Which rows of the Q and G conditions a lower bound can do without

Example 1: nitrosomethane, in 3-21G

Nitrosomethane (CH₃NO, SMILES CN=O). Its nuclei are fixed at these points, in Å:
C 0.141 −1.088 0
N −0.494 0.204 0
O 0.23 1.173 0
H4 −0.233 −1.619 −0.876
H5 −0.233 −1.619 0.876
H6 1.234 −1.047 0
We keep 18 electrons in 30 localized RHF/3-21G orbitals, and freeze 6 core electrons. Filled in Hartree–Fock: 1 = σ(C–N), 2 = σ(C–H4), 3 = σ(C–H5), 4 = σ(C–H6), 5 = sp(N), 6 = σ(N–O), 7 = πz(N–O), 8 = s(O), 9 = p(O). Empty: 10 = σ*(C–N), 11 = σ*(C–H4), 12 = σ*(C–H5), 13 = σ*(C–H6), 14 = σ*(N–O), 15 = πz*(N–O). Outer (empty, and beyond the valence shells): 16–19 = s, px, py, pz on C; 20–23 = s, px, py, pz on N; 24–27 = s, px, py, pz on O; 28 = s on H4; 29 = s on H5; 30 = s on H6.

H is the Hamiltonian in these orbitals, defined by its integrals rounded to doubles, and E₀ is its lowest singlet energy, in this finite basis and not the continuum. Energies are in millihartree, measured from the Hartree–Fock energy, rounded to −167.86149 hartree. Hartree–Fock means the solution that our iterations reach, which need not be the lowest. Bounds are proved, rounding errors included, and other numbers are only computed. The bounds are rounded outwards, and the windows between them come from the printed numbers, as do percentages. A solve can stop short of its optimum, usually by under 0.1 millihartree, so two solves of the same program can differ slightly.

A lower bound L comes from a semidefinite program that writes H − L as a sum of squares, plus terms that vanish at this electron number and spin. The P, Q and G conditions supply the squares O†O in which O is a sum of terms a_p a_q (P), of terms a†_p a†_q (Q), or of terms a†_p a_q and a constant (G). The dual program minimizes the energy over one- and two-electron density matrices that give the vanishing terms a zero mean and no allowed square a negative one. No real state need have these relaxed density matrices. A square's mean is a quadratic form in its coefficients, so each condition says that this form's matrix has no negative eigenvalue. To write it, we normal-order the terms with respect to Hartree–Fock, and count distinct products of spin-orbital operators as orthonormal.

An upper bound comes from a trial state, for which we try two or more choices of orbitals and starting point, suggested by a rough solve of a larger program that also has squares of cubic operators, and keep the most promising. Apart from the bound, we compute the state's second-order perturbation correction, from a random sample of its terms if there are too many to sum.

A selected-CI trial state of about 500,000 determinants in localized orbitals gives E₀ ≤ −349.7, and second-order perturbation theory would lower its energy by 5.4. P, Q and G give E₀ ≥ −457.6, so the window between the bounds is 107.9 wide.

Each of P, Q and G splits into blocks by the spin of O, with a row for each of its orthonormal two-operator terms. The table describes an optimal certificate. A block's weight is the sum of its squared coefficients, its rank counts the orthogonal squares that weigh over 1 millihartree, and its slack is the mean of its squares in the trial state. A spin multiplet of squares counts once in the rank, and in full in the weight.
block | rows | rank | weight | slack
singlet P | 465 | 221 | 19000 | 9.7
triplet P | 435 | 158 | 41000 | 10.1
singlet Q | 465 | 29 | 3100 | 8.8
triplet Q | 435 | 8 | 1200 | 3.6
singlet G | 900 | 195 | 43000 | 56.4
triplet G | 900 | 115 | 19000 | 19.2

We now remove rows from Q and G, to make the program smaller. We sort the orbitals into classes: c = 7, 15 (most correlated, with an occupation in the trial state more than 0.06 from Hartree–Fock's); f = 1–6, 8, 9 (other filled); e = 10–14, 16–30 (other empty). The rows c†e of G are the terms a†_p a_q with p in c and q in e, the rows c†e† of Q are the terms a†_p a†_q, and ∗ is any orbital. Each round tries several removals, solves each roughly to find its loss, and keeps the one that loses least per row. We then solve that one accurately, so its bound can differ a little from what the loss suggests. Before solving, we find the rows' weight in the present certificate, and their deletion cost: the mean that the squares would have at the relaxed density matrices, where they now vanish, if we just deleted those terms.

A round's candidates are all such sets of rows, each within one block, that hold over 3.5% of the rows left in Q and G, counting as one any that would remove the same pairs of orbitals from the same block. With P, Q and G alone, we pass over any candidate that has 30% or more of the weight that Q and G began with. If we have more than eight to choose from, we try the four with the lowest value of (deletion cost + 0.01 × weight + 0.3)/rows^1.5, and four others at random. We leave out of the tables any whose solve doesn't converge. We stop after 11 rounds, or sooner if our losses reach half the window of P, Q and G, or if a round has fewer than four removals to compare.

Round 1, with 2700 rows of Q and G. We try 8 of the 26 candidates.
removal | rows | weight | deletion cost
(a) f†e† from singlet Q | 160 | 85 | 1.5
(b) f†∗† from triplet Q | 204 | 900 | 1.7
(c) e†e† from triplet Q | 190 | 0.1 | 0.08
(d) e†∗† from triplet Q | 390 | 630 | 1.9
(e) ∗†∗† from triplet Q | 435 | 1200 | 0.00
(f) e†f from singlet G | 160 | 220 | 218
(g) ∗†e from triplet G | 600 | 17000 | 50.9
(h) ∗†∗ from triplet G | 900 | 19000 | 0.00
Losses (here and below, from the unrounded bounds), smallest first: (c) 0.07, (b) 2.2, (d) 2.3, (e) 3.5, (a) 4.7, (g) 60.2, (h) 74.6, (f) 1130.
We remove (c), which leaves E₀ ≥ −457.6, a window of 107.9.

Round 2, with 2510 rows of Q and G. We try 8 of the 25 candidates.
removal | rows | weight | deletion cost
(a) f†e† from singlet Q | 160 | 86 | 1.5
(b) ∗†∗† from singlet Q | 465 | 3100 | 0.00
(c) e†∗† from triplet Q | 200 | 600 | 1.9
(d) ∗†∗† from triplet Q | 245 | 1100 | 0.00
(e) e†f from singlet G | 160 | 220 | 218
(f) e†e from singlet G | 400 | 9200 | 68.1
(g) ∗†f from singlet G | 240 | 4400 | 305
(h) f†e from triplet G | 160 | 10000 | 40.2
Losses, smallest first: (c) 2.2, (d) 3.4, (a) 4.7, (h) 19.1, (b) 35.6, (e) 1130, (f) 5970, (g) 6040.
We remove (c), which leaves E₀ ≥ −459.9, a window of 110.2.

Round 3, with 2310 rows of Q and G. We try 8 of the 21 candidates.
removal | rows | weight | deletion cost
(a) f†e† from singlet Q | 160 | 100 | 1.7
(b) f†∗† from singlet Q | 212 | 3100 | 36.2
(c) e†∗† from singlet Q | 410 | 150 | 34.1
(d) ∗†∗† from singlet Q | 465 | 3300 | 0.00
(e) f†e from triplet G | 160 | 10000 | 40.0
(f) f†∗ from triplet G | 240 | 13000 | 49.4
(g) e†∗ from triplet G | 600 | 5500 | 48.4
(h) ∗†e from triplet G | 600 | 17000 | 52.4
Losses, smallest first: (a) 5.3, (e) 18.6, (c) 21.6, (b) 35.9, (d) 37.9, (g) 59.3, (f) 64.2, (h) 64.3.
We remove (a), which leaves E₀ ≥ −465.2, a window of 115.5.

Round 4, with 2150 rows of Q and G. We try 8 of the 19 candidates.
removal | rows | weight | deletion cost
(a) e†e† from singlet Q | 210 | 24 | 23.9
(b) e†∗† from singlet Q | 250 | 39 | 28.6
(c) ∗†∗† from singlet Q | 305 | 2700 | 0.00
(d) ∗†f from singlet G | 240 | 4800 | 318
(e) f†e from triplet G | 160 | 11000 | 43.7
(f) e†∗ from triplet G | 600 | 5800 | 50.0
(g) ∗†f from triplet G | 240 | 2400 | 52.8
(h) ∗†e from triplet G | 600 | 18000 | 56.8
Losses, smallest first: (a) 13.9, (b) 16.3, (e) 23.5, (c) 32.6, (f) 66.5, (g) 72.3, (h) 80.5, (d) 8380.
We remove (b), which leaves E₀ ≥ −481.5, a window of 131.8.

Round 5, with 1900 rows of Q and G. We try 8 of the 16 candidates.
removal | rows | weight | deletion cost
(a) e†e from singlet G | 400 | 11000 | 80.9
(b) e†∗ from singlet G | 600 | 11000 | 337
(c) ∗†f from singlet G | 240 | 5400 | 336
(d) f†∗ from triplet G | 240 | 15000 | 64.4
(e) e†f from triplet G | 160 | 52 | 50.3
(f) e†e from triplet G | 400 | 6300 | 10.6
(g) e†∗ from triplet G | 600 | 6400 | 62.9
(h) ∗†f from triplet G | 240 | 1800 | 65.6
Losses, smallest first: (f) 23.7, (e) 25.8, (h) 76.5, (d) 89.0, (g) 102, (a) 6380, (b) 7590, (c) 8760.
We remove (f), which leaves E₀ ≥ −505.2, a window of 155.5.

Round 6, with 1500 rows of Q and G. We try 8 of the 22 candidates.
removal | rows | weight | deletion cost
(a) ∗†∗† from singlet Q | 55 | 630 | 0.00
(b) e†e from singlet G | 400 | 10000 | 76.4
(c) ∗†f from singlet G | 240 | 5700 | 346
(d) c†∗ from triplet G | 60 | 1900 | 10.0
(e) f†∗ from triplet G | 240 | 18000 | 76.3
(f) e†f from triplet G | 160 | 71 | 68.1
(g) e†∗ from triplet G | 200 | 87 | 74.3
(h) ∗†f from triplet G | 240 | 1700 | 77.9
Losses, smallest first: (a) 16.4, (d) 26.9, (f) 71.7, (g) 77.9, (h) 92.9, (e) 102, (c) 9030, (b) 10600.
We remove (a), which leaves E₀ ≥ −521.6, a window of 171.9.

In all, removing 46% of the rows of Q and G has taken the window from 107.9 to 171.9.

Example 2: formaldonitrone with its H4–C–N–O dihedral at 55°, in 3-21G

The definitions and methods carry over from above, with every symbol now referring to this example.

Formaldonitrone (CH₃NO, SMILES C=[NH+][O-]), turned about its C–N bond so that the dihedral H4–C–N–O is 55° (from 0°). Its nuclei are fixed at these points, in Å:
C 0.076 0.203 −1.106
N 0.12 −0.32 0.07
O −0.24 0.183 1.15
H4 0.551 1.152 −1.277
H5 −0.431 −0.309 −1.901
H6 0.503 −1.284 0.128
We keep 18 electrons in 30 localized RHF/3-21G orbitals, and freeze 6 core electrons. Filled in Hartree–Fock: 1 = σ(C–N), 2 = π(C–N), 3 = σ(C–H4), 4 = σ(C–H5), 5 = σ(N–O), 6 = σ(N–H6), 7 = s(O), 8 = p(O), 9 = p′(O). Empty: 10 = σ*(C–N), 11 = π*(C–N–O), 12 = σ*(C–H4), 13 = σ*(C–H5), 14 = σ*(N–O), 15 = σ*(N–H6). Outer (empty, and beyond the valence shells): 16–19 = s, px, py, pz on C; 20–23 = s, px, py, pz on N; 24–27 = s, px, py, pz on O; 28 = s on H4; 29 = s on H5; 30 = s on H6.

Energies are in millihartree, measured from the Hartree–Fock energy, rounded to −167.78539 hartree.

The T2′ condition supplies (C + u)†(C + u) + (C + v)(C + v)†, whose three-body parts cancel. Here C is a sum of cubic terms a†_p a_q a_r, and u and v are sums of single annihilators. We use the doublet part of T2′, in which C has spin ½ and is a sum of terms E_pq a_r, where E_pq = a†_p↑ a_q↑ + a†_p↓ a_q↓.

A selected-CI trial state of about 1 million determinants in localized orbitals gives E₀ ≤ −373.6, and second-order perturbation theory would lower its energy by 8.2. P, Q and G give E₀ ≥ −491.1, so the window between the bounds is 117.5 wide.

We also impose T2′ on the 3375 index triples pqr with no outer index, and keep it throughout this search. Then E₀ ≥ −459.7, a window of 86.1.

The table describes an optimal certificate, apart from its T2′ squares. With T2′, the ranks can depend on how many squares our solver starts with, and need not be what the optimum requires.
block | rows | rank | weight | slack
singlet P | 465 | 217 | 16000 | 5.9
triplet P | 435 | 171 | 43000 | 9.3
singlet Q | 465 | 19 | 3600 | 5.2
triplet Q | 435 | 2 | 130 | 0.2
singlet G | 900 | 168 | 38000 | 36.9
triplet G | 900 | 94 | 14000 | 7.3

We now remove rows from Q and G, to make the program smaller. We sort the orbitals into classes: π = 2 (filled π); Π = 11 (empty π); f = 1, 3–9 (other filled); e = 10, 12–15 (other empty valence); o = 16–30 (outer). The rows π†o of G are the terms a†_p a_q with p in π and q in o, the rows π†o† of Q are the terms a†_p a†_q, and ∗ is any orbital.

Round 1, with 2700 rows of Q and G. We try 8 of the 32 candidates.
removal | rows | weight | deletion cost
(a) f†o† from singlet Q | 120 | 13 | 0.32
(b) ∗†∗† from singlet Q | 465 | 3600 | 0.00
(c) f†o† from triplet Q | 120 | 3.3 | 0.07
(d) o†o† from triplet Q | 105 | 0.0 | 0.02
(e) o†∗† from triplet Q | 330 | 4.1 | 0.10
(f) ∗†∗† from triplet Q | 435 | 130 | 0.00
(g) o†o from triplet G | 225 | 1000 | 1.4
(h) ∗†o from triplet G | 450 | 12000 | 21.3
Losses (here and below, from the unrounded bounds), smallest first: (c) 0.01, (d) 0.02, (e) 0.05, (f) 0.11, (a) 0.49, (g) 1.5, (b) 9.1, (h) 24.8.
We remove (c), which leaves E₀ ≥ −459.7, a window of 86.1.

Round 2, with 2580 rows of Q and G. We try 8 of the 30 candidates.
removal | rows | weight | deletion cost
(a) e†∗† from triplet Q | 135 | 0.3 | 0.03
(b) o†o† from triplet Q | 105 | 0.0 | 0.02
(c) o†∗† from triplet Q | 210 | 0.1 | 0.04
(d) ∗†∗† from triplet Q | 315 | 62 | 0.00
(e) f†∗ from singlet G | 240 | 27000 | 308
(f) o†f from singlet G | 120 | 96 | 93.5
(g) ∗†e from singlet G | 150 | 6200 | 112
(h) o†o from triplet G | 225 | 1000 | 1.4
Losses, smallest first: (a) 0.02, (b) 0.02, (c) 0.04, (d) 0.10, (h) 1.5, (g) 236, (f) 474, (e) 1830.
We remove (a), which leaves E₀ ≥ −459.7, a window of 86.1.

Round 3, with 2445 rows of Q and G. We try 8 of the 29 candidates.
removal | rows | weight | deletion cost
(a) f†o† from singlet Q | 120 | 13 | 0.32
(b) ∗†∗† from singlet Q | 465 | 3600 | 0.00
(c) o†o† from triplet Q | 105 | 0.0 | 0.02
(d) o†∗† from triplet Q | 135 | 0.1 | 0.03
(e) ∗†∗† from triplet Q | 180 | 55 | 0.00
(f) f†o from singlet G | 120 | 19000 | 83.5
(g) e†∗ from singlet G | 150 | 2800 | 140
(h) ∗†o from triplet G | 450 | 12000 | 21.3
Losses, smallest first: (c) 0.02, (d) 0.03, (e) 0.07, (a) 0.49, (b) 9.1, (h) 24.8, (g) 253, (f) 607.
We remove (c), which leaves E₀ ≥ −459.7, a window of 86.1.

Round 4, with 2340 rows of Q and G. We try 8 of the 26 candidates.
removal | rows | weight | deletion cost
(a) f†o† from singlet Q | 120 | 13 | 0.32
(b) o†o† from singlet Q | 120 | 8.0 | 7.9
(c) o†∗† from singlet Q | 345 | 28 | 12.9
(d) f†o from singlet G | 120 | 19000 | 83.5
(e) f†o from triplet G | 120 | 9500 | 17.6
(f) o†o from triplet G | 225 | 1000 | 1.4
(g) o†∗ from triplet G | 450 | 1100 | 19.1
(h) ∗†o from triplet G | 450 | 12000 | 21.3
Losses, smallest first: (a) 0.49, (f) 1.5, (b) 7.1, (c) 8.9, (e) 9.4, (g) 22.3, (h) 24.8, (d) 607.
We remove (a), which leaves E₀ ≥ −460.2, a window of 86.6.

Round 5, with 2220 rows of Q and G. We try 8 of the 25 candidates.
removal | rows | weight | deletion cost
(a) o†∗† from singlet Q | 225 | 15 | 12.4
(b) e†∗ from singlet G | 150 | 2800 | 140
(c) o†∗ from singlet G | 450 | 3900 | 139
(d) ∗†o from singlet G | 450 | 27000 | 125
(e) o†o from triplet G | 225 | 1000 | 1.4
(f) o†∗ from triplet G | 450 | 1100 | 19.3
(g) ∗†e from triplet G | 150 | 1100 | 10.3
(h) ∗†∗ from triplet G | 900 | 14000 | 0.00
Losses, smallest first: (e) 1.5, (g) 5.1, (a) 8.5, (f) 22.6, (h) 25.3, (b) 254, (c) 2690, (d) 2780.
We remove (e), which leaves E₀ ≥ −461.7, a window of 88.1.

Round 6, with 1995 rows of Q and G. We try 8 of the 30 candidates.
removal | rows | weight | deletion cost
(a) o†∗† from singlet Q | 225 | 16 | 13.0
(b) ∗†∗† from triplet Q | 75 | 44 | 0.00
(c) e†∗ from singlet G | 150 | 2700 | 141
(d) f†o from triplet G | 120 | 11000 | 20.7
(e) e†o from triplet G | 75 | 210 | 0.48
(f) o†f from triplet G | 120 | 18 | 17.6
(g) o†e from triplet G | 75 | 35 | 0.69
(h) ∗†f from triplet G | 240 | 110 | 32.3
Losses, smallest first: (b) 0.03, (e) 0.50, (g) 0.91, (a) 9.0, (f) 18.1, (h) 20.8, (d) 22.3, (c) 259.
We remove (b), which leaves E₀ ≥ −461.7, a window of 88.1.

Round 7, with 1920 rows of Q and G. We try 8 of the 29 candidates.
removal | rows | weight | deletion cost
(a) e†o† from singlet Q | 75 | 3.1 | 3.0
(b) o†∗† from singlet Q | 225 | 16 | 13.0
(c) ∗†∗† from singlet Q | 345 | 3500 | 0.00
(d) ∗†e from singlet G | 150 | 6200 | 112
(e) e†o from triplet G | 75 | 200 | 0.47
(f) o†e from triplet G | 75 | 35 | 0.69
(g) o†∗ from triplet G | 225 | 61 | 20.8
(h) ∗†f from triplet G | 240 | 100 | 32.4
Losses, smallest first: (e) 0.51, (f) 0.91, (a) 3.2, (b) 8.9, (c) 9.0, (h) 20.9, (g) 21.2, (d) 239.
We remove (e), which leaves E₀ ≥ −462.3, a window of 88.7.

Round 8, with 1845 rows of Q and G. We try 8 of the 28 candidates.
removal | rows | weight | deletion cost
(a) e†o† from singlet Q | 75 | 3.1 | 3.0
(b) o†∗† from singlet Q | 225 | 16 | 13.1
(c) ∗†∗† from singlet Q | 345 | 3500 | 0.00
(d) f†∗ from singlet G | 240 | 27000 | 308
(e) e†∗ from triplet G | 75 | 48 | 12.8
(f) o†e from triplet G | 75 | 23 | 0.47
(g) o†∗ from triplet G | 225 | 48 | 20.8
(h) ∗†o from triplet G | 150 | 12000 | 23.0
Losses, smallest first: (f) 0.75, (a) 3.2, (e) 6.5, (b) 9.1, (c) 9.2, (g) 21.0, (h) 23.1, (d) 2510.
We remove (f), which leaves E₀ ≥ −463.0, a window of 89.4.

Round 9, with 1770 rows of Q and G. We try 8 of the 29 candidates.
removal | rows | weight | deletion cost
(a) e†o† from singlet Q | 75 | 3.1 | 3.0
(b) o†∗† from singlet Q | 225 | 16 | 13.2
(c) ∗†∗† from singlet Q | 345 | 3500 | 0.00
(d) o†∗ from singlet G | 450 | 3700 | 140
(e) ∗†f from singlet G | 240 | 3400 | 302
(f) f†f from triplet G | 64 | 39 | 0.43
(g) ∗†f from triplet G | 240 | 74 | 31.9
(h) ∗†e from triplet G | 75 | 1000 | 8.7
Losses, smallest first: (f) 0.43, (a) 3.2, (h) 3.9, (b) 9.2, (c) 9.3, (g) 20.7, (e) 1600, (d) 3980.
We remove (f), which leaves E₀ ≥ −463.4, a window of 89.8.

Round 10, with 1706 rows of Q and G. We try 8 of the 28 candidates.
removal | rows | weight | deletion cost
(a) e†o† from singlet Q | 75 | 3.1 | 3.1
(b) e†∗† from singlet Q | 140 | 47 | 21.1
(c) o†o† from singlet Q | 120 | 8.5 | 8.4
(d) o†∗† from singlet Q | 225 | 16 | 13.3
(e) ∗†∗† from singlet Q | 345 | 3600 | 0.00
(f) o†f from singlet G | 120 | 97 | 95.0
(g) ∗†e from triplet G | 75 | 960 | 8.4
(h) ∗†o from triplet G | 150 | 11000 | 21.7
Losses, smallest first: (a) 3.3, (g) 3.9, (c) 7.7, (b) 7.8, (d) 9.4, (e) 9.5, (h) 22.0, (f) 495.
We remove (e), which leaves E₀ ≥ −472.9, a window of 99.3.

Round 11, with 1361 rows of Q and G. We try 8 of the 22 candidates.
removal | rows | weight | deletion cost
(a) f†f from singlet G | 64 | 3500 | 73.2
(b) o†f from singlet G | 120 | 100 | 99.7
(c) o†e from singlet G | 75 | 240 | 4.8
(d) ∗†e from singlet G | 150 | 6600 | 116
(e) ∗†∗ from singlet G | 900 | 40000 | 3.2
(f) o†∗ from triplet G | 150 | 32 | 26.3
(g) ∗†e from triplet G | 75 | 1800 | 13.6
(h) ∗†∗ from triplet G | 461 | 17000 | 0.00
Losses, smallest first: (g) 6.1, (c) 19.9, (f) 29.9, (h) 33.3, (d) 252, (a) 480, (b) 495, (e) 5490.
We remove (h), which leaves E₀ ≥ −506.2, a window of 132.6.

In all, removing 67% of the rows of Q and G has taken the window from 86.1 to 132.6.

Example 3: N-methylformamide with its C1–N–C3–O dihedral at 30°, in the valence orbitals of 6-31G

The definitions and methods carry over from above, with every symbol now referring to this example.

N-methylformamide (C₂H₅NO, SMILES CNC=O, with its heavy atoms numbered from the left), turned about its N–C3 bond so that the dihedral C1–N–C3–O is 30° (from 180°). Its nuclei are fixed at these points, in Å:
C1 −0.579 −0.498 −1.329
N 0.529 −0.328 −0.429
C3 0.518 0.392 0.703
O −0.453 0.566 1.396
H5 −1.436 0.053 −0.945
H6 −0.334 −0.117 −2.323
H7 −0.85 −1.553 −1.416
H8 1.397 −0.789 −0.665
H9 1.512 0.817 0.939
We keep 24 electrons in 21 localized RHF/6-31G valence orbitals, freeze 8 core electrons and leave out everything beyond the span of the intrinsic atomic orbitals (built on a minimal ANO-RCC basis). Filled in Hartree–Fock: 1 = σ(C1–N), 2 = σ(C1–H5), 3 = σ(C1–H6), 4 = σ(C1–H7), 5 = p(N), 6 = σ(N–C3), 7 = σ(N–H8), 8 = σ(C3–O), 9 = π(C3–O), 10 = σ(C3–H9), 11 = sp(O), 12 = p(O). Empty: 13 = σ*(C1–N), 14 = σ*(C1–H5), 15 = σ*(C1–H6), 16 = σ*(C1–H7), 17 = σ*(N–C3), 18 = σ*(N–H8), 19 = σ*(C3–O), 20 = π*(C3–O), 21 = σ*(C3–H9).

Energies are in millihartree, measured from the Hartree–Fock energy, rounded to −207.85356 hartree.

A selected-CI trial state of about 2 million determinants in localized orbitals gives E₀ ≤ −243.9, and second-order perturbation theory would lower its energy by 0.32. P, Q and G give E₀ ≥ −325.0, so the window between the bounds is 81.1 wide.

The table describes an optimal certificate.
block | rows | rank | weight | slack
singlet P | 231 | 28 | 1100 | 2.7
triplet P | 210 | 8 | 730 | 1.5
singlet Q | 231 | 64 | 5900 | 8.4
triplet Q | 210 | 33 | 7500 | 7.8
singlet G | 441 | 110 | 22000 | 46.6
triplet G | 441 | 63 | 7900 | 14.0

We now remove rows from Q and G, to make the program smaller. We sort the orbitals into classes: n = 5, 11, 12 (filled, on one atom); f = 1–4, 6–10 (other filled); e = 13–21 (empty). The rows n†e of G are the terms a†_p a_q with p in n and q in e, the rows n†e† of Q are the terms a†_p a†_q, and ∗ is any orbital.

With P, Q and G alone, we pass over any candidate that has 30% or more of the weight that Q and G began with.

Round 1, with 1323 rows of Q and G. We try 8 of the 32 candidates.
removal | rows | weight | deletion cost
(a) f†e† from singlet Q | 81 | 440 | 1.4
(b) ∗†∗† from singlet Q | 231 | 5900 | 0.00
(c) n†∗ from singlet G | 63 | 2600 | 24.5
(d) f†f from triplet G | 81 | 1700 | 4.0
(e) f†e from triplet G | 81 | 3400 | 44.9
(f) f†∗ from triplet G | 189 | 5200 | 49.0
(g) ∗†n from triplet G | 63 | 240 | 5.6
(h) ∗†∗ from triplet G | 441 | 7900 | 0.00
Losses (here and below, from the unrounded bounds), smallest first: (a) 4.0, (g) 6.5, (d) 8.6, (e) 20.7, (b) 28.2, (f) 42.3, (h) 56.8, (c) 382.
We remove (a), which leaves E₀ ≥ −329.0, a window of 85.1.

Round 2, with 1242 rows of Q and G. We try 8 of the 33 candidates.
removal | rows | weight | deletion cost
(a) f†f† from singlet Q | 45 | 2300 | 29.4
(b) f†∗† from singlet Q | 72 | 3100 | 32.7
(c) ∗†∗† from singlet Q | 150 | 4300 | 0.00
(d) f†e† from triplet Q | 81 | 4800 | 5.4
(e) f†∗† from triplet Q | 144 | 5400 | 5.9
(f) ∗†∗† from triplet Q | 210 | 7100 | 0.00
(g) ∗†n from triplet G | 63 | 260 | 6.8
(h) ∗†∗ from triplet G | 441 | 8300 | 0.00
Losses, smallest first: (g) 8.4, (d) 9.2, (e) 9.7, (f) 9.8, (a) 16.6, (b) 17.9, (c) 24.2, (h) 73.0.
We remove (f), which leaves E₀ ≥ −338.8, a window of 94.9.

Round 3, with 1032 rows of Q and G. We try 8 of the 28 candidates.
removal | rows | weight | deletion cost
(a) n†∗† from singlet Q | 60 | 1800 | 6.6
(b) e†∗† from singlet Q | 72 | 140 | 53.0
(c) ∗†∗† from singlet Q | 150 | 5100 | 0.00
(d) ∗†f from singlet G | 189 | 6200 | 293
(e) f†f from triplet G | 81 | 3300 | 8.0
(f) e†∗ from triplet G | 189 | 1900 | 52.7
(g) ∗†n from triplet G | 63 | 560 | 8.3
(h) ∗†∗ from triplet G | 441 | 10000 | 0.00
Losses, smallest first: (g) 13.3, (a) 15.8, (b) 24.0, (c) 27.5, (e) 41.1, (f) 58.8, (h) 135, (d) 12500.
We remove (c), which leaves E₀ ≥ −366.3, a window of 122.4.

In all, removing 33% of the rows of Q and G has taken the window from 81.1 to 122.4.